A sum of squares for six Majorana fermions with seven couplings

The γᵢ are Hermitian, with γᵢγⱼ + γⱼγᵢ = 2δᵢⱼ, and act on 8 states, of both fermion parities. A string is a Hermitian product such as iγ₁γ₂, and squares to 1. Enclose the lowest eigenvalue E₀ of
  (a) H = 2iγ₂γ₃ − 3iγ₅γ₆ + 2γ₁γ₂γ₃γ₄ + 3γ₁γ₂γ₃γ₅ + γ₁γ₄γ₅γ₆ + 3γ₂γ₃γ₅γ₆ + γ₃γ₄γ₅γ₆
  (b) H = iγ₂γ₃ + 2iγ₅γ₆ + 2γ₁γ₂γ₃γ₄ − 2γ₁γ₂γ₃γ₅ + 2γ₁γ₄γ₅γ₆ + 2γ₂γ₃γ₅γ₆ + γ₃γ₄γ₅γ₆

Bounds are rounded outwards (lower ones down, upper ones up). Unless stated otherwise, percentages come from the rounded numbers as printed.

(a) Giving each term its own lowest eigenvalue, E₀ ≥ −15. The aim is to write the energy as a constant plus squares A†A, whose means cannot be negative. Take
  A₁ = 6iγ₅γ₆ + 2γ₁γ₆ − 6iγ₁γ₄ − 3iγ₃γ₄
    A₁†A₁ = 85 + 24iγ₁γ₅ + 72γ₁γ₄γ₅γ₆ + 36γ₃γ₄γ₅γ₆ + 24iγ₄γ₆
  A₂ = 3γ₁γ₄γ₅γ₆ + 6γ₁γ₆ + iγ₁γ₄ + 6γ₂γ₃γ₄γ₆ − γ₁γ₂γ₅γ₆
    A₂†A₂ = 83 − 6iγ₅γ₆ + 36γ₁γ₂γ₃γ₅ − 12iγ₄γ₆ + 72γ₁γ₂γ₃γ₄ − 12γ₁γ₃γ₄γ₅
  A₃ = γ₂γ₃γ₅γ₆ − 6γ₃γ₄γ₅γ₆ − 4γ₂γ₄ − 3iγ₃γ₄ + iγ₂γ₄γ₅γ₆ − 3γ₁γ₂γ₄γ₆
    A₃†A₃ = 72 + 8γ₃γ₄γ₅γ₆ + 2iγ₃γ₄ + 6γ₁γ₃γ₄γ₅ + 54γ₂γ₃γ₅γ₆ − 44iγ₅γ₆ + 36iγ₂γ₃ + 36γ₁γ₂γ₃γ₅ − 6iγ₁γ₅
Let W = A₁†A₁ + 2A₂†A₂ + 4A₃†A₃, and compare it with the energy term by term:
operator | coefficient in W | in 72H
iγ₂γ₃ | 4·36 = 144 | 144
iγ₅γ₆ | 2·(−6) + 4·(−44) = −188 | −216
γ₁γ₂γ₃γ₄ | 2·72 = 144 | 144
γ₁γ₂γ₃γ₅ | 2·36 + 4·36 = 216 | 216
γ₁γ₄γ₅γ₆ | 72 | 72
γ₂γ₃γ₅γ₆ | 4·54 = 216 | 216
γ₃γ₄γ₅γ₆ | 36 + 4·8 = 68 | 72
iγ₁γ₅ | 24 + 4·(−6) = 0 | 0
iγ₄γ₆ | 24 + 2·(−12) = 0 | 0
γ₁γ₃γ₄γ₅ | 2·(−12) + 4·6 = 0 | 0
iγ₃γ₄ | 4·2 = 8 | 0
1 | 85 + 2·83 + 4·72 = 539 | 0
So 72H = W − 539 − 28iγ₅γ₆ + 4γ₃γ₄γ₅γ₆ − 8iγ₃γ₄. As ⟨W⟩ ≥ 0 and no string's mean exceeds 1 in size, E₀ ≥ (−539 − 28 − 4 − 8)/72 = −193/24 ≥ −8.0417.

For an upper bound, start from the state with iγ₂γ₃ = iγ₁γ₄ = iγ₅γ₆ = 1. With c = cos θ and s = sin θ, U = exp(iθG/2) has U†PU = cP + i·sPG if P anticommutes with G. Apply U in turn for
  G = iγ₁γ₆, c₁ = 12/13, s₁ = 5/13
  G = iγ₂γ₄, c₂ = 24/25, s₂ = −7/25
Only products of the fixed strings have nonzero means in the starting state, so ⟨iγ₂γ₃⟩ = c₂ = 24/25, ⟨iγ₅γ₆⟩ = c₁ = 12/13, ⟨γ₁γ₂γ₃γ₄⟩ = −c₁ = −12/13, ⟨γ₁γ₂γ₃γ₅⟩ = −s₁c₂ = −24/65, ⟨γ₁γ₄γ₅γ₆⟩ = −c₂ = −24/25, ⟨γ₂γ₃γ₅γ₆⟩ = −c₁c₂ = −288/325, ⟨γ₃γ₄γ₅γ₆⟩ = c₁s₂ = −84/325. This gives ⟨H⟩ = 2·(24/25) − 3·(12/13) + 2·(−12/13) + 3·(−24/65) − 24/25 + 3·(−288/325) − 84/325 = −7.68.

Hence −8.0417 ≤ E₀ ≤ −7.68, a gap of 4.7% of the trial energy's depth below the spectrum's mean (at 0). Numerically (uncertified) E₀ ≈ −7.8338, so the lower bound has 57% of the slack. Of the unrounded lower bound's slack in the ground state, in shares rounded to add up, the squares in turn hold 18%, 13%, 12%, and the leftover terms 57%.

(b) Term by term, E₀ ≥ −12. Take
  A₁ = 2γ₂γ₃γ₅γ₆ − 6γ₁γ₆ + 3iγ₁γ₅ − 3γ₂γ₃γ₄γ₆
    A₁†A₁ = 58 − 24γ₁γ₂γ₃γ₅ + 36iγ₅γ₆ + 36γ₁γ₂γ₃γ₄ + 18iγ₁γ₂γ₃γ₄γ₅γ₆
  A₂ = 3iγ₅γ₆ − γ₂γ₃γ₅γ₆ − 2iγ₁γ₄ − iγ₃γ₄
    A₂² = 15 + 6iγ₂γ₃ + 12γ₁γ₄γ₅γ₆ + 6γ₃γ₄γ₅γ₆ + 4iγ₁γ₂γ₃γ₄γ₅γ₆
  A₃ = 3iγ₂γ₃γ₄ − iγ₁γ₄γ₅ − 3iγ₄γ₅γ₆
    A₃² = 19 − 6γ₁γ₂γ₃γ₅ + 18γ₂γ₃γ₅γ₆
Let W = A₁†A₁ + 3A₂² + 2A₃²:
operator | in W | in 18H
iγ₂γ₃ | 3·6 = 18 | 18
iγ₅γ₆ | 36 | 36
γ₁γ₂γ₃γ₄ | 36 | 36
γ₁γ₂γ₃γ₅ | −24 + 2·(−6) = −36 | −36
γ₁γ₄γ₅γ₆ | 3·12 = 36 | 36
γ₂γ₃γ₅γ₆ | 2·18 = 36 | 36
γ₃γ₄γ₅γ₆ | 3·6 = 18 | 18
iγ₁γ₂γ₃γ₄γ₅γ₆ | 18 + 3·4 = 30 | 0
1 | 58 + 3·15 + 2·19 = 141 | 0
So 18H = W − 141 − 30iγ₁γ₂γ₃γ₄γ₅γ₆. Thus E₀ ≥ (−141 − 30)/18 = −19/2 = −9.5.

For an upper bound, start from the state with iγ₂γ₃ = iγ₁γ₄ = iγ₅γ₆ = −1. Apply U in turn for
  G = iγ₁γ₆, c₁ = 24/25, s₁ = −7/25
  G = iγ₁γ₃, c₂ = 40/41, s₂ = 9/41
Then ⟨iγ₂γ₃⟩ = ⟨γ₁γ₄γ₅γ₆⟩ = −c₂ = −40/41, ⟨iγ₅γ₆⟩ = ⟨γ₁γ₂γ₃γ₄⟩ = −c₁ = −24/25, ⟨γ₁γ₂γ₃γ₅⟩ = −s₁ = 7/25, ⟨γ₂γ₃γ₅γ₆⟩ = −c₁c₂ = −192/205, ⟨γ₃γ₄γ₅γ₆⟩ = −s₂ = −9/41. This gives ⟨H⟩ = −40/41 + 2·(−24/25) + 2·(−24/25) − 2·(7/25) + 2·(−40/41) + 2·(−192/205) − 9/41 = −1931/205 ≤ −9.4195.

Hence −9.5 ≤ E₀ ≤ −9.4195, a gap of 0.85% of the trial energy's depth below the spectrum's mean (at 0). Numerically E₀ ≈ −9.4267, so the lower bound has 91% of the slack. The squares hold 9%, 37%, 54%, and the leftover terms 0%.